Orientation of trifluoroamine in 400 kV/cm and 150 GW/cm²

Treat trifluoroamine (SMILES FN(F)F) as a rigid symmetric top with B = 10.59 GHz. A static field of 400 kV/cm acts on its dipole of 0.23 D, and a nonresonant laser of 150 GW/cm², polarized along that field, acts on its polarizability anisotropy of −0.9 Å³ (B3LYP/def2-TZVPPD). The coupling is 0.5034 GHz per D·kV/cm and 0.3163 GHz per Å³·GW/cm². In units of B, rounded, with constants dropped and nuclear spin ignored,

H = J² − 4.37 cos θ + 4.03 cos²θ,

where θ is the angle between axis and field. The angular momentum J has projection M = 1 on the field and K = 0 on the axis. Bound the lowest energy E in this sector, and its ⟨cos θ⟩. All claims are about this model, not about experiment.

Bounds, including derived ones and the tabulated min U and max U, are rounded outwards (lower ones down, upper ones up). Slacks come from the printed numbers.

Put c = cos θ and write the state's θ dependence as (1 − c²)^(1/2)f(c). Then H takes f to −(1 − c²)f″ + 4cf′ + (2 − 4.37c + 4.03c²)f. Dropping the derivatives gives E ≥ 0.81, from c = 0.542. The field-free state f = 1 has ⟨c⟩ = 0 and ⟨c²⟩ = 0.2, so E ≤ 2.8060.

For f = exp(∫W dc) the local energy is

U = 2 − 4.37c + 4.03c² + 4cW − (1 − c²)(W′ + W²),

and Barta's inequalities put E between its least and greatest values on [−1, 1]. The least is concave in W, so finding a good polynomial W is a convex problem.

W = 0.5 gives U = 1.75 − 2.37c + 4.28c², with minimum 1.422 at c = 0.28.

W = 0.793 − 0.693c gives U ≈ 2.06415 − 0.0989c + 0.7136c² − 1.0991c³ + 0.48025c⁴, with minima 2.0603 at c = 0.09 and 2.0600 at c = 1.

W = 0.829 − 0.791c + 0.103c² gives U ≈ 2.10376 + 0.05148c − 0.03421c² − 0.53053c³ + 0.78585c⁴ − 0.16295c⁵ + 0.01061c⁶, with minima 2.0973 at c = −0.17 and 2.0972 at c = 0.58.

In the table, Ritz's upper bound uses a polynomial f of one degree more than W. Degree 25 gives E ≤ 2.11722253, which is 0.689 below the field-free state's energy. Slack is the distance from min U up to that bound, relative to 0.689. The moments are those of the dual optimum, an uncertified distribution on the lowest points of U.

degree of W | min U | slack | max U | Ritz | ⟨c⟩ | ⟨c²⟩ | time
0 | 1.42 | 101% | 8.4 | 2.1244 | 0.255 | 0.065 | 30 ms
1 | 2.060 | 8.3% | 4.5 | 2.1229 | 0.285 | 0.220 | 70 ms
2 | 2.097 | 2.9% | 3.6 | 2.117246 | 0.272 | 0.210 | 70 ms
3 | 2.1124 | 0.70% | 2.84 | 2.1172281 | 0.273 | 0.215 | 90 ms
5 | 2.11677 | 0.066% | 2.31 | 2.11722253 | 0.272 | 0.216 | 100 ms
7 | 2.117179 | 0.0063% | 2.157 | 2.11722253 | 0.272 | 0.216 | 200 ms
10 | 2.1172213 | 0.00018% | 2.1200 | 2.11722253 | 0.272 | 0.216 | 500 ms

The state of degree 25 has ⟨c⟩ = 0.272 and ⟨c²⟩ = 0.216. Altogether 2.1172213 ≤ E ≤ 2.11722253, or about 22.42 GHz for trifluoroamine. Ritz's bound is at least as close as Barta's in every row. The constant W = 4.37/4 would make U flat, and the bound exact, if the cos²θ coupling were W² ≈ 1.19 in place of −4.03.

E is concave in the coupling x = 4.37 of cos θ, with slope −⟨cos θ⟩. Lower bounds on either side (each from its own W), with the Ritz bound at x (rounded up), therefore enclose the slope. W of degree 0 gives E ≥ 1 at x = −5.63 and E ≥ −3 at 14.37, so (1 − 2.2)/10 ≤ ⟨cos θ⟩ ≤ (2.2 + 3)/10, or −0.12 ≤ ⟨cos θ⟩ ≤ 0.52. W of degree 1 gives E ≥ 2.31 at x = 3.37 and E ≥ 1.75 at 5.37, so (2.31 − 2.12)/1 ≤ ⟨cos θ⟩ ≤ (2.12 − 1.75)/1, or 0.19 ≤ ⟨cos θ⟩ ≤ 0.37. W of degree 10 gives E ≥ 2.1199379 at x = 4.36 and E ≥ 2.1144994 at 4.38, so (2.1199379 − 2.1172226)/0.01 ≤ ⟨cos θ⟩ ≤ (2.1172226 − 2.1144994)/0.01, or 0.27153 ≤ ⟨cos θ⟩ ≤ 0.27232. The mean dipole of trifluoroamine along the field is between 0.06245 and 0.06264 D.

Gaps and ratios use the printed bounds unless stated. Intermediate decimals and uncertified values are each rounded from full precision. The final lower bound is the table's at degree 10.